Raising a lower bound with batches of operators: 8 electrons in 6 orbitals of oxaziridine with its C–O bond stretched to 2.00 Å

Oxaziridine (CH₃NO, SMILES C1NO1), with its C–O bond stretched from 1.38 to 2.00 Å. Bond lengths in Å: C–N 1.24; N–O 1.21; C–H4 1.09. We keep 8 electrons in 6 atom-centred combinations of RHF/def2-SVP orbitals, and freeze the other 16. They are 1 = sp(C→H4), 2 = s(H4), 3 = p(C), 4 = p(N), 5 = p(O), 6 = p′(O).

Let a_p and b_p remove an up and a down electron from orbital p, and E_pq = a_p†a_q + b_p†b_q. Then H = Σ h_pq E_pq + ½ Σ (pq|rs) (E_pq E_rs − δ_qr E_ps) is defined by these rounded integrals, with h_pq = h_qp and (pq|rs) = (qp|rs) = (rs|pq). Any others are set to zero. That can drop small repulsion integrals, apart from their mean field, which we add to h. With that and the rounding, this H is only a model of the active space. Energies are in millihartree.
h11 = −2902, h22 = −2228, h33 = −2743, h44 = −3116, h55 = −3488, h66 = −3488, h12 = −398, h15 = 37, h25 = −6, h34 = −130, h36 = −27, h46 = −149
(11|11) = 824, (11|22) = 507, (11|33) = 609, (11|44) = 344, (11|55) = 239, (11|66) = 231, (22|22) = 800, (22|33) = 377, (22|44) = 242, (22|55) = 173, (22|66) = 169, (33|33) = 602, (33|44) = 362, (33|55) = 253, (33|66) = 247, (44|44) = 762, (44|55) = 378, (44|66) = 382, (55|55) = 761, (55|66) = 697, (66|66) = 787
(12|12) = 16, (13|13) = 65, (14|14) = 2, (15|15) = 2, (23|23) = 5, (34|34) = 6, (46|46) = 5, (56|56) = 38
(11|12) = 4, (11|15) = 18, (11|34) = −11, (11|36) = 8, (11|46) = −5, (22|12) = 26, (22|15) = 10, (22|34) = −4, (22|46) = −3, (33|12) = −11, (33|15) = 8, (33|34) = −4, (33|36) = 8, (33|46) = −3, (44|12) = −8, (44|15) = −3, (44|25) = −2, (44|34) = −13, (44|36) = 2, (44|46) = −8, (55|12) = −8, (55|25) = −8, (55|34) = −5, (55|36) = 6, (66|12) = −7, (66|25) = −7, (66|34) = −5, (66|36) = 6
(13|14) = −6, (13|23) = 3

E₀ is the lowest energy of this finite-basis H for 8 electrons with total spin 0. ⟨H⟩ is linear in the moments γ_pq = ⟨E_pq⟩ and Γ(pq|rs) = ⟨E_pq E_rs⟩ − δ_qr γ_ps, the spin-free one- and two-electron reduced density matrices (RDMs). As H is real, we can take the state to be real, with γ_pq = γ_qp and Γ(pq|rs) = Γ(rs|pq) = Γ(qp|sr). Minimizing ⟨H⟩ over all values of the moments that meet a chosen set of necessary conditions is a semidefinite program, and gives a lower bound (the variational 2-RDM method, or bootstrap).

Our operators are the excitations E_pq, the triplet excitations M_pq = √6 b_p†a_q, the singlet pairs S_pq = b_q a_p + b_p a_q, the triplet pairs T_pq = √6 a_q a_p, the hole pairs S† and T†, and c_p = √2 a_p and c†. The square roots only clear fractions. Averaging a state over all directions of its spin leaves γ and Γ unchanged, so we always do so, for trial states too. Then γ and Γ determine the averages of our operators' products.

The N-representability conditions that we impose are:
- Sum rules, two for the number of electrons and one for the total spin: Σ γ_pp = 8, Σ_r Γ(pq|rr) = 7γ_pq and Σ_r Γ(pr|rq) = −2γ_pq.
- Box bounds: 0 ≤ γ_pp ≤ 2, 0 ≤ Γ(pp|qq) ≤ 4, and any other γ is within ±1 and Γ within ±2.
- ⟨A†A⟩ ≥ 0 for each single operator A above.
- The square O†O has ⟨O†O⟩ ≥ 0 for every real combination O of the operators in a chosen basis, so that their moment matrix ⟨A†B⟩ is positive semidefinite. It has a block for each type of operator, and the constant 1 counts as type E. Complete blocks give the P (S, T), Q (S†, T†) and G (E, M) conditions.

This H is small enough to diagonalize, so we do that first. To make a trial state, we take the main kets of the exact lowest state, and optimize and round their amplitudes. This trial state, which we don't normalize, gives an upper bound. In its kets, pq creates the singlet pair a_p†b_q† + a_q†b_p†, and pp creates a_p†b_p†.
ψ = 100|12 34 55 66⟩ + 93|11 34 55 66⟩ + 71|11 44 55 66⟩ + 71|22 34 55 66⟩ + 68|12 44 55 66⟩ − 65|12 36 44 55⟩ − 59|11 36 44 55⟩ + 57|12 33 55 66⟩ + 51|11 33 55 66⟩ − 48|22 36 44 55⟩ + 46|22 44 55 66⟩ + 44|22 33 55 66⟩ + 40|12 33 46 55⟩ + 36|11 33 46 55⟩ + 32|22 33 46 55⟩ + 12|11 25 34 66⟩ + 12|12 33 44 55⟩ + 11|11 25 44 66⟩ + 11|11 33 44 55⟩ − 10|15 22 34 66⟩ + 10|22 33 44 55⟩ − 8|15 22 44 66⟩ + 6|11 25 33 66⟩ + 6|13 24 55 66⟩ − 5|11 25 36 44⟩ − 4|13 26 44 55⟩ − 4|15 22 33 66⟩ + 4|15 22 36 44⟩ + 2|11 25 33 46⟩
Its energy is U ≈ −15198.931, and its correlation energy, counted from the determinant of its most occupied natural orbitals, is 51. The orbitals hold 1.11, 0.90, 1.04, 1.25, 1.99 and 1.70 electrons, each rounded separately. By the gap we mean U minus the lower bound, and by a gain or loss a rise or fall of the lower bound. We also solve with complete blocks beforehand, and use that bound and E₀ to judge our progress and decide when to stop.

We start from 93 operators, and add 6 by a quick search that, after each solve, takes the candidate with the highest estimated gain per operator. That gives this basis:
Complete blocks: c, c†
Block E: all but E15, E16, E25, E26, E35, E36, E45, E53, E54, E61, E62 and E64
Block M: all but M15, M16, M25, M26, M35, M36, M45, M46, M51, M52, M53, M54, M61, M62, M63 and M64
Block S: all but S15, S16, S25, S26, S35, S45 and S46
Block S†: all but S15†, S16†, S25†, S26†, S35†, S36†, S45† and S46†
Block T: T12, T13, T14, T23, T24, T34, T56
Block T†: T12†, T13†, T14†, T23†, T24†, T34†, T46†, T56†
The bound is then −15224.83.

For a large molecule, one solve for each operator is too slow, so here we add batches of up to 6. A candidate is an operator or small group that would give its block a negative eigenvalue at the minimizer, and its square is that of the lowest eigenvector. In each round we shortlist up to 80 candidates, by cheap estimates that use ψ. Choices are made before rounding, and ties or very near ties are broken arbitrarily. Gains, losses and computed bounds follow from the rounded gaps, so a very small gain or loss shows as zero. Moments, matrix entries, weights and other diagnostics are each rounded from unrounded values, so they can disagree in the last digits, or show as zero when small. Numbers are computed in floating point unless they are called proved. Proved bounds are rounded outwards, and the windows between them come from the printed numbers, as do percentages. By the minimizer we mean the optimal moments, taken near their analytic centre if they aren't unique.

If a square averages to −v at the minimizer, forcing it up to zero should raise the bound by about kv²/2, where k is its stiffness. A new operator often gains more than that, since it allows other squares too. One extra solve gives the stiffness of every square: 1/k = gᵀ(∇²Φ)⁻¹g, where g is the gradient of that average with respect to the independent moments, and Φ = −μ Σ log det is the interior-point solver's barrier, summed over the blocks and scalar inequalities, at the central path's point with μ = gap/200.

Candidates can overlap, if they push the minimizer the same way. With C_ij = g_iᵀ(∇²Φ)⁻¹g_j, the overlap of two is C_ij/√(C_ii C_jj), and a batch's joint estimate is the maximum of w·v − wᵀCw/2 over weights w ≥ 0. We fill batches in several ways: by violation per operator, by estimate per operator, by whatever adds most to the joint estimate per operator, and by estimate within each of the two most promising blocks, if that gives a full batch that is new. To offset the factors √6, we divide the violations in blocks M, T and T† by 3 before comparing them. We then solve again for each batch and keep the best. The gains of single candidates and pairs are shown only for comparison, and the pairs are mostly those with the lowest and highest overlaps.

The dual solution is a certificate: it writes ⟨H⟩ as the bound plus nonnegative terms, such as weighted squares. A term's slack is its value in ψ, so the slacks add up to the gap and show where the bound, or ψ, falls short. In a tight certificate, an operator's square can therefore have a large weight only if the operator nearly annihilates ψ. A certificate's split into squares isn't unique, so squares that we quote in different places can come from different splits.

Round 1. The gap is 25.90.
Terms with most slack, taking at most one from each block: the square of E51 + 0.53 E11 − 0.39 E52 − 0.25 + … with weight 111 has 6; the square of c6† + 0.78 c4† + 0.09 c3† with weight 186 has 2.6.
The off-diagonal moments that lower the minimizer's energy most, relative to ψ, are γ46 = 0.51 (0.46 in ψ; coefficient −298 in ⟨H⟩, counting every term with this moment), γ15 = −0.18 (−0.10 in ψ; coefficient 74 in ⟨H⟩) and Γ(11|15) = −0.23 (−0.06 in ψ; coefficient 36 in ⟨H⟩).
The candidates in any of the batches:
add | lowest eigenvector of the enlarged matrix | eigenvalue −v | eigenvector's square in ψ | k | kv²/2 | gain
E15 | 0.7 E11 − 0.4 E12 + 0.3 E15 − 0.3 E55 + … | −0.12 | 0.065 | 370 | 2.7 | 8.62
E25 | 0.7 E22 − 0.4 E21 + 0.3 E12 − 0.3 E25 + … | −0.092 | 0.062 | 380 | 1.6 | 5.31
E36 | 0.5 E36 − 0.4 E22 + 0.4 E46 + 0.4 E11 + … | −0.27 | 0.050 | 54 | 2.0 | 3.28
E61 | 0.6 E61 + 0.5 E41 − 0.3 E31 − 0.3 E42 + … | −0.30 | 0.007 | 0.10 | <0.01 | 0.00
E62 | 0.7 E62 + 0.5 E42 − 0.3 E32 + 0.3 E31 + … | −0.37 | 0.018 | 0.10 | 0.01 | 0.00
E64 | 0.7 E64 − 0.4 E51 − 0.4 E66 + 0.3 E52 + … | −0.17 | 0.037 | 55 | 0.79 | 3.10
S26 | 0.7 S13 + 0.6 S26 − 0.4 S14 − 0.2 S23 + … | −0.43 | 0.10 | 0.078 | 0.01 | 0.00
S15† | 0.7 S15† − 0.5 S22† + 0.5 S11† − 0.07 S12† + … | −0.34 | 0.005 | 38 | 2.2 | 3.76
S25† | 0.7 S25† + 0.6 S11† − 0.4 S22† + … | −0.34 | 0.005 | 22 | 1.3 | 4.06
S26† | 0.8 S26† + 0.5 S13† − 0.1 S23† − 0.1 S14† + … | −0.49 | 0.077 | 0.077 | 0.01 | 0.00
S36† | 0.6 S36† − 0.5 S12† − 0.5 S11† − 0.2 S44† + … | −0.26 | 0.003 | 3.6 | 0.12 | 0.32
T15† | 0.7 T15† + 0.7 T12† + 0.3 T46† | −0.22 | 0.001 | 81 | 2.0 | 2.07
T16†, T26† | 0.5 T26† + 0.5 T16† − 0.5 T23† + 0.4 T14† + … | −0.34 | 0.043 | 0.087 | 0.01 | 0.71
T25† | 0.7 T12† + 0.7 T25† + 0.09 T46† | −0.26 | 0.001 | 110 | 3.7 | 4.36
T36† | 0.7 T36† + 0.7 T34† + 0.1 T46† | −0.18 | <0.001 | 60 | 1.0 | 1.45
T45† | 0.7 T45† − 0.6 T56† − 0.2 T13† − 0.2 T23† + … | −0.21 | 0.004 | 0.10 | <0.01 | 0.00
Some pairs of them:
one | other | overlap | gain from both
E25 | T25† | 0.76 | 9.10
E36 | T16†, T26† | 0.02 | 3.92
E61 | E62 | −0.31 | 0.92
S26 | S26† | 0.94 | 0.01
The batches:
filled by | candidates | sum of estimates | joint estimate | gain
most violated | S26†; S26; E62; S25†; S15†; E61 | 3.53 | 2.5 | 5.94
highest estimates | T25†; E15; S15†; T15†; E36; E25 | 14.2 | 5.6 | 12.04
best joint estimate | T25†; E36; E64; T15†; S36†; T36† | 9.61 | 6.3 | 16.85
block T† only | T25†; T15†; T36†; T16†, T26†; T45† | 6.71 | 4.9 | 6.51
block E only | E15; E36; E25; E64; E62; E61 | 7.10 | 4.7 | 17.29
We keep E15, E25, E36, E61, E62 and E64. The operator E36 + 1.1 E46 puts an electron into the bonding combination of p(C) and p(N), φ3 + 1.1φ4 (where φ_p is orbital p), which already holds 1.93 electrons. So its square averages to only 0.18 in ψ, against 1.2 for E36 alone. The new certificate has E36 in the square of E11 + 0.87 E46 + 0.36 E36 − 3.84 + …, with weight 113.

Round 2. The gap is 8.61.
Slack in each block or other part of the certificate, leaving out any that rounds to zero: E 5.0, M 1.4, S 0.3, S† 1.5, T† 0.4.
Terms with most slack: the square of E66 + 0.84 E46 + 0.57 E33 − 4.01 + … with weight 91 has 2.0; the square of M33 − 0.87 M11 + 0.78 M12 − 0.69 M21 + … with weight 31 has 0.8; the square of S66† + 0.84 S11† + 0.63 S12† + 0.47 S33† + … with weight 46 has 0.7.
Off the diagonal, the energy is lowered most by γ46 = 0.487 (0.463 in ψ; coefficient −298 in ⟨H⟩), Γ(13|31) = −0.65 (−0.61 in ψ; coefficient 65 in ⟨H⟩) and Γ(13|13) = −0.025 (0.000 in ψ; coefficient 65 in ⟨H⟩).
The candidates in any of the batches:
add | eigenvector | −v | in ψ | k | kv²/2 | gain
E45 | 0.8 E65 + 0.7 E45 − 0.03 E42 + 0.03 E14 + … | −0.85 | 0.031 | 0.48 | 0.17 | 0.26
E54 | 0.7 E54 + 0.7 E56 − 0.04 E14 + 0.03 E24 + … | −0.87 | 0.005 | 0.47 | 0.18 | 0.21
M64 | 0.7 M64 − 0.5 M55 + 0.3 M11 + 0.3 M21 + … | −2.2 | 0.06 | 0.070 | 0.17 | 0.88
S15 | 0.8 S11 − 0.4 S22 − 0.4 S12 + 0.2 S15 + … | −0.010 | 0.015 | 2.4 | <0.01 | 0.02
S16 | 0.6 S16 + 0.4 S13 − 0.4 S14 + 0.4 S23 + … | −0.71 | 0.12 | 0.48 | 0.12 | 0.00
S25 | 0.8 S11 − 0.4 S22 − 0.4 S12 + 0.2 S25 + … | −0.0094 | 0.016 | 2.2 | <0.01 | 0.02
S26 | 0.7 S26 + 0.4 S13 − 0.4 S14 − 0.3 S24 + … | −0.60 | 0.10 | 0.53 | 0.10 | 0.00
S45 | 0.7 S13 − 0.7 S23 − 0.1 S24 + 0.1 S45 + … | −0.0044 | 0.020 | 0.52 | <0.01 | 0.00
S46 | 0.5 S34 + 0.5 S46 − 0.4 S33 − 0.4 S36 + … | −0.11 | 0.006 | 70 | 0.42 | 0.90
S16† | 0.7 S16† − 0.4 S24† + 0.4 S23† − 0.3 S14† + … | −0.79 | 0.028 | 0.49 | 0.15 | 0.00
S36† | 0.6 S36† − 0.6 S11† − 0.4 S12† − 0.3 S33† + … | −0.12 | 0.003 | 12 | 0.09 | 2.03
S45† | 0.7 S45† + 0.7 S56† + 0.03 S13† − 0.03 S23† + … | −0.89 | <0.001 | 0.49 | 0.19 | 0.50
T15† | 0.7 T46† + 0.7 T15† − 0.2 T12† + … | −0.030 | 0.0001 | 55 | 0.02 | 0.11
T16† | 0.7 T16† + 0.5 T14† − 0.4 T13† + 0.2 T24† + … | −0.79 | 0.031 | 0.48 | 0.15 | 0.01
T26† | 0.7 T26† + 0.5 T24† − 0.4 T23† + 0.3 T14† + … | −0.62 | 0.022 | 0.61 | 0.12 | 0.02
T35† | 0.7 T56† − 0.7 T35† + 0.06 T23† − 0.03 T13† + … | −0.70 | 0.002 | 0.40 | 0.10 | 0.00
T36† | 0.7 T36† + 0.5 T34† − 0.4 T12† + 0.3 T46† | −0.080 | 0.0003 | 100 | 0.32 | 2.12
T45† | 0.7 T56† + 0.7 T45† − 0.06 T24† + 0.04 T14† + … | −0.88 | 0.002 | 0.47 | 0.18 | 0.16
Some pairs of them:
one | other | overlap | gain from both
S16 | S16† | 1.00 | 0.01
S16 | T16† | 1.00 | 0.01
S46 | T35† | −0.02 | 0.95
T16† | T36† | −0.07 | 2.12
The batches:
filled by | candidates | sum of estimates | joint estimate | gain
most violated | S45†; E54; E45; S16†; M64; S16 | 0.98 | 0.20 | 1.15
highest estimates | S46; T36†; S45†; T45†; E54; M64 | 1.46 | 0.66 | 2.70
best joint estimate | S46; S45†; T36†; T15†; S36†; E54 | 1.22 | 0.70 | 2.71
block S only | S46; S16; S26; S15; S25; S45 | 0.64 | 0.55 | 1.07
block T† only | T36†; T45†; T16†; T26†; T35†; T15† | 0.89 | 0.54 | 2.29
We keep E54, S46, S36†, S45†, T15† and T36†. Since E54 puts an electron into the nearly full p(O), it nearly annihilates ψ, and its square averages to only 0.0077 there. The new certificate has E54 in the square of E62 + 0.94 E54 − 0.69 E61 − 0.3 E14 + …, with weight 0.31.

Round 3. The gap is 5.90.
Slack by part: E 3.3, M 1.2, S 0.3, S† 0.8, T† 0.3.
Off the diagonal, the energy is lowered most by Γ(13|31) = −0.642 (−0.607 in ψ; coefficient 65 in ⟨H⟩), γ15 = −0.119 (−0.098 in ψ; coefficient 74 in ⟨H⟩), γ46 = 0.468 (0.463 in ψ; coefficient −298 in ⟨H⟩) and Γ(13|13) = −0.022 (0.000 in ψ; coefficient 65 in ⟨H⟩).
The candidates in any of the batches:
add | eigenvector | −v | in ψ | k | kv²/2 | gain
E16 | 0.7 E56 − 0.5 E13 − 0.3 E24 − 0.3 E16 + … | −0.016 | 0.014 | 170 | 0.02 | 0.12
E26 | 0.7 E56 − 0.4 E24 − 0.3 E13 + 0.3 E26 + … | −0.021 | 0.015 | 220 | 0.05 | 0.25
E45 | 0.6 E42 − 0.5 E65 − 0.4 E45 − 0.4 E41 + … | −0.037 | 0.010 | 67 | 0.05 | 0.23
M16 | 0.7 M56 − 0.4 M42 + 0.3 M41 − 0.08 M16 + … | −0.0034 | 0.020 | 1200 | 0.01 | 0.01
M36 | 0.6 M12 + 0.5 M34 − 0.4 M36 − 0.3 M55 + … | −0.021 | 0.0057 | 71 | 0.02 | 0.07
M46 | 0.5 M12 − 0.5 M43 − 0.4 M66 − 0.4 M46 + … | −0.0071 | 0.0067 | 660 | 0.02 | 0.03
M61 | 0.7 M61 + 0.4 M41 − 0.4 M14 − 0.3 M24 + … | −0.013 | 0.022 | 160 | 0.01 | 0.01
M63 | 0.7 M63 − 0.4 M21 − 0.4 M11 + 0.3 M55 + … | −0.033 | 0.0062 | 25 | 0.01 | 0.48
M64 | 0.7 M64 + 0.4 M44 − 0.3 M33 + 0.3 M11 + … | −0.015 | 0.0028 | 600 | 0.07 | 0.30
S16† | 0.6 S45† + 0.6 S16† − 0.4 S56† + 0.2 S14† + … | −0.024 | 0.0033 | 67 | 0.02 | 0.06
S25† | 0.7 S25† − 0.5 S44† + 0.4 S33† − 0.3 S66† + … | −0.024 | 0.0024 | 0.015 | <0.01 | 0.12
S26† | 0.6 S45† − 0.6 S26† − 0.4 S56† − 0.2 S24† + … | −0.028 | 0.0019 | 94 | 0.04 | 0.11
S35† | 0.7 S35† − 0.5 S56† − 0.3 S13† − 0.2 S23† + … | −0.023 | 0.0055 | 40 | 0.01 | 0.02
S46† | 0.7 S46† + 0.5 S11† + 0.4 S66† + 0.3 S55† + … | −0.038 | 0.0031 | 48 | 0.03 | 0.72
T45† | 0.8 T45† + 0.5 T14† − 0.2 T23† + 0.1 T24† + … | −0.013 | 0.0087 | 280 | 0.02 | 0.09
Some pairs of them:
one | other | overlap | gain from both
E45 | S26† | 0.80 | 0.23
E45 | S35† | 0.25 | 0.43
M36 | M63 | 0.85 | 0.64
M64 | S35† | −0.68 | 0.42
The batches:
filled by | candidates | sum of estimates | joint estimate | gain
most violated | S46†; E45; S26†; S16†; S25†; S35† | 0.15 | 0.08 | 1.49
highest estimates | M64; E26; E45; S26†; S46†; T45† | 0.26 | 0.23 | 1.73
best joint estimate | M64; S35†; E16; E26; M36; M46 | 0.19 | 0.46 | 1.43
block M only | M64; M46; M36; M63; M61; M16 | 0.14 | 0.26 | 1.03
We keep E26, E45, M64, S26†, S46† and T45†.

Round 4. The gap is 4.17.
Terms with most slack: the square of E42 + 0.88 E31 − 0.68 E24 − 0.42 E14 + … with weight 27 has 0.9; the square of M12 − 0.97 M11 − 0.86 M21 + 0.76 M44 + … with weight 34 has 0.5; the square of T34† + 0.9 T12† − 0.75 T36† − 0.21 T46† + … with weight 37 has 0.20.
Off the diagonal, the energy is lowered most by Γ(13|31) = −0.632 (−0.607 in ψ; coefficient 65 in ⟨H⟩), γ15 = −0.114 (−0.098 in ψ; coefficient 74 in ⟨H⟩) and γ46 = 0.4666 (0.4632 in ψ; coefficient −298 in ⟨H⟩).
The candidates in any of the batches:
add | eigenvector | −v | in ψ | k | kv²/2 | gain
M25 | 0.6 M43 + 0.5 M21 − 0.4 M22 + 0.09 M25 + … | −0.0044 | 0.0043 | 1800 | 0.02 | 0.06
M36 | 0.6 M12 + 0.5 M34 − 0.4 M36 + 0.3 M22 + … | −0.029 | 0.0049 | 470 | 0.20 | 0.27
M46 | 0.5 M21 − 0.5 M66 − 0.4 M46 + 0.3 M11 + … | −0.0055 | 0.0033 | 1500 | 0.02 | 0.03
M51 | 0.7 M51 − 0.6 M43 + 0.2 M66 − 0.2 M64 + … | −0.027 | 0.0015 | 290 | 0.11 | 0.12
M52 | 0.7 M52 + 0.6 M43 + 0.3 M33 − 0.1 M66 + … | −0.025 | 0.0045 | 280 | 0.09 | 0.09
M63 | 0.7 M63 − 0.4 M21 − 0.4 M11 + 0.3 M55 + … | −0.014 | 0.0042 | 550 | 0.05 | 0.19
S15† | 0.7 S15† − 0.5 S44† − 0.4 S66† + 0.2 S33† + … | −0.014 | 0.0019 | 0.028 | <0.01 | 0.05
S16† | 0.6 S16† − 0.5 S56† + 0.5 S26† + 0.3 S45† + … | −0.011 | 0.0019 | 1400 | 0.08 | 0.05
S25† | 0.7 S25† − 0.4 S34† − 0.3 S66† − 0.3 S44† + … | −0.010 | 0.0015 | 0.033 | <0.01 | 0.09
S35† | 0.8 S35† − 0.5 S56† − 0.3 S45† − 0.2 S24† + … | −0.013 | 0.0039 | 1200 | 0.10 | 0.14
T26† | 0.7 T56† + 0.6 T45† + 0.3 T26† + 0.2 T14† + … | −0.00087 | 0.00053 | 22000 | 0.01 | 0.02
T35† | 0.7 T35† − 0.7 T56† − 0.09 T14† + 0.06 T13† + … | −0.010 | 0.0010 | 1200 | 0.06 | 0.06
Some pairs of them:
one | other | overlap | gain from both
M52 | T26† | −0.18 | 0.14
M63 | T35† | 0.72 | 0.21
S25† | T35† | 0.00 | 0.16
S35† | T35† | 0.66 | 0.24
The batches:
filled by | candidates | sum of estimates | joint estimate | gain
most violated | S15†; S35†; S16†; S25†; M36; M51 | 0.49 | 0.32 | 0.75
highest estimates | M36; M51; S35†; M52; S16†; T35† | 0.64 | 0.37 | 0.77
best joint estimate | M36; M52; S16†; M25; T26†; M63 | 0.45 | 0.39 | 0.73
block M only | M36; M51; M52; M63; M46; M25 | 0.49 | 0.37 | 0.76
We keep M36, M51, M52, S16†, S35† and T35†. The operator M36 − 1.9 M66 puts an electron into the combination of orbitals φ3 − 1.9φ6, which already holds 1.95 electrons. So its square averages to only 0.50 in ψ, against 2.2 for M36 alone. The new certificate has M36 in the square of M44 + 0.75 M34 + 0.59 M66 − 0.37 M36 + …, with weight 35, and its cross terms with M36 supply −57 of the coefficient −298 of γ46 in ⟨H⟩.

Round 5. The gap is 3.40.
The candidates in any of the batches:
add | eigenvector | −v | in ψ | k | kv²/2 | gain
E16 | 0.5 E31 − 0.4 E24 − 0.3 E32 + 0.3 E16 + … | −0.0017 | 0.0070 | 22000 | 0.03 | 0.07
E53 | 0.7 E53 + 0.4 E41 + 0.2 E62 + 0.2 E56 + … | −0.0026 | 0.0020 | 0.048 | <0.01 | 0.00
M15 | 0.8 M51 − 0.3 M52 + 0.2 M21 − 0.05 M15 + … | −0.00060 | 0.0026 | 7600 | <0.01 | 0.01
M16 | 0.9 M56 − 0.3 M41 + 0.2 M42 − 0.1 M16 + … | −0.0012 | 0.0070 | 2800 | <0.01 | 0.00
M25 | 0.8 M51 + 0.5 M21 − 0.3 M22 + 0.07 M25 + … | −0.0014 | 0.0026 | 11000 | 0.01 | 0.04
M46 | 0.5 M51 − 0.4 M46 + 0.4 M12 − 0.3 M66 + … | −0.0034 | 0.00081 | 8100 | 0.05 | 0.09
M54 | 0.8 M54 − 0.4 M56 + 0.3 M41 − 0.2 M42 + … | −0.0032 | 0.010 | 0.041 | <0.01 | 0.00
M63 | 0.7 M63 − 0.4 M21 − 0.3 M11 − 0.3 M64 + … | −0.0050 | 0.0018 | 2400 | 0.03 | 0.08
S15 | 0.6 S11 + 0.5 S33 − 0.4 S12 + 0.1 S15 + … | −0.0035 | 0.0050 | 0.21 | <0.01 | 0.00
S25 | 0.5 S11 + 0.5 S33 − 0.4 S34 + 0.1 S25 + … | −0.0033 | 0.0054 | 0.17 | <0.01 | 0.00
S15† | 0.7 S15† − 0.4 S44† + 0.3 S46† + 0.3 S36† + … | −0.018 | 0.0014 | 0.014 | <0.01 | 0.11
S25† | 0.7 S25† − 0.5 S44† + 0.3 S36† + 0.3 S46† + … | −0.013 | 0.0013 | 0.028 | <0.01 | 0.04
T16† | 0.8 T56† − 0.5 T35† − 0.4 T16† − 0.06 T14† + … | −0.0029 | 0.00087 | 18000 | 0.08 | 0.21
T26† | 0.7 T35† − 0.6 T56† − 0.3 T26† − 0.2 T45† + … | −0.0027 | 0.00062 | 20000 | 0.07 | 0.17
Some pairs of them:
one | other | overlap | gain from both
E53 | S25† | −0.32 | 0.09
M25 | S15 | 0.00 | 0.04
S15 | S15† | 1.00 | 0.18
S25 | S25† | 0.98 | 0.07
The batches:
filled by | candidates | sum of estimates | joint estimate | gain
most violated | S15†; S25†; S15; S25; E53; E16 | 0.03 | 0.03 | 0.28
highest estimates | T16†; T26†; M46; E16; M63; M25 | 0.27 | 0.23 | 0.56
best joint estimate | T16†; T26†; E16; M25; M46; M63 | 0.27 | 0.23 | 0.56
block M only | M46; M63; M25; M16; M15; M54 | 0.09 | 0.09 | 0.25
We keep E16, M25, M46, M63, T16† and T26†. The operator E16 + 0.9 E26 puts an electron into the bonding combination of sp(C→H4) and s(H4), φ1 + 0.9φ2, which already holds 1.98 electrons. So its square averages to only 0.026 in ψ, against 0.76 for E16 alone. The new certificate has E16 in the square of E24 − 0.95 E31 − 0.77 E42 − 0.67 E26 − 0.52 E16 + …, with weight 16.

With 30 operators added, the bound is −15201.772 and the gap is 2.841. We stop here, because little is left to gain in this way.

To judge what completing one block would gain, we can add up kv²/2 over the negative eigenvectors that it would have at the last minimizer:
block | lowest eigenvalue | Σ kv²/2 | gain
E | −0.0026 | <0.001 | 0.029
M | −0.0064 | 0.009 | 0.060
S | −0.0016 | <0.001 | 0.000
S† | −0.023 | <0.001 | 0.127
T | 0.0028 | 0 | 0.000
T† | −0.0055 | <0.001 | 0.000
Completing every block, which gives all of P, Q and G, would leave a gap of 2.594. Adding the T1 and T2 conditions as well, ⟨O†O + OO†⟩ ≥ 0 for every cubic O, would leave 0.896.

Call an orbital full if it holds over 1.5 electrons in ψ, empty if under 0.5, and otherwise half-full. This is what the bound loses when a whole class of operators is taken out of the basis, leaving aside the constant and any linear operators:
block | takes electrons from | puts them into | operators | loss
E | half-full | half-full | 16 | 22.37
E | full | half-full | 7 | 1.09
E | half-full | full | 7 | 1.36
E | full | full | 4 | 0.125
M | half-full | half-full | 16 | 2.52
M | full | half-full | 3 | 0.42
M | half-full | full | 4 | 0.32
M | full | full | 4 | 0.006
S | half-full, half-full | – | 10 | 0.93
S | full, half-full | – | 2 | 0.21
S | full, full | – | 3 | 0.061
S† | – | half-full, half-full | 10 | 2.20
S† | – | full, half-full | 6 | 0.54
S† | – | full, full | 3 | 1.61
T | half-full, half-full | – | 6 | 0.000
T | full, full | – | 1 | 0.000
T† | – | half-full, half-full | 6 | 0.76
T† | – | full, half-full | 7 | 0.65
T† | – | full, full | 1 | 1.09

The sum-of-squares certificate for the conditions that we chose, rounded to rational numbers and verified in exact arithmetic, proves E₀ ≥ −15201.772. These are some of its main squares:
weight | operator | slack
275 | E22 + 0.45 E12 − 0.37 E21 − 0.58 + … | 0.21
141 | E11 − 0.48 E12 + 0.47 E33 − 0.75 + … | 0.13
62 | S12† + 0.63 S11† + 0.58 S22† + 0.14 S33† + … | 0.16
48 | M12 + 0.67 M22 − 0.38 M11 − 0.31 M21 + … | 0.08
32 | M21 + 0.65 M11 + 0.33 M34 + 0.3 M51 + … | 0.09
30 | M44 + 0.77 M34 + 0.6 M64 + 0.45 M11 + … | 0.07
The operator E22 − 0.9 E21 takes an electron from the antibonding combination of s(H4) and sp(C→H4), φ2 − 0.9φ1, which holds only 0.03 electrons. So its square averages to only 0.055 in ψ, against 1.2 for E22 alone.

With the trial state, we have proved −15201.772 ≤ E₀ ≤ −15198.930, a window of 2.842, or 5.6% of ψ's correlation energy. Our earlier diagonalization gave E₀ ≈ −15199.819, so the lower bound is off by 1.953 and the upper by 0.889.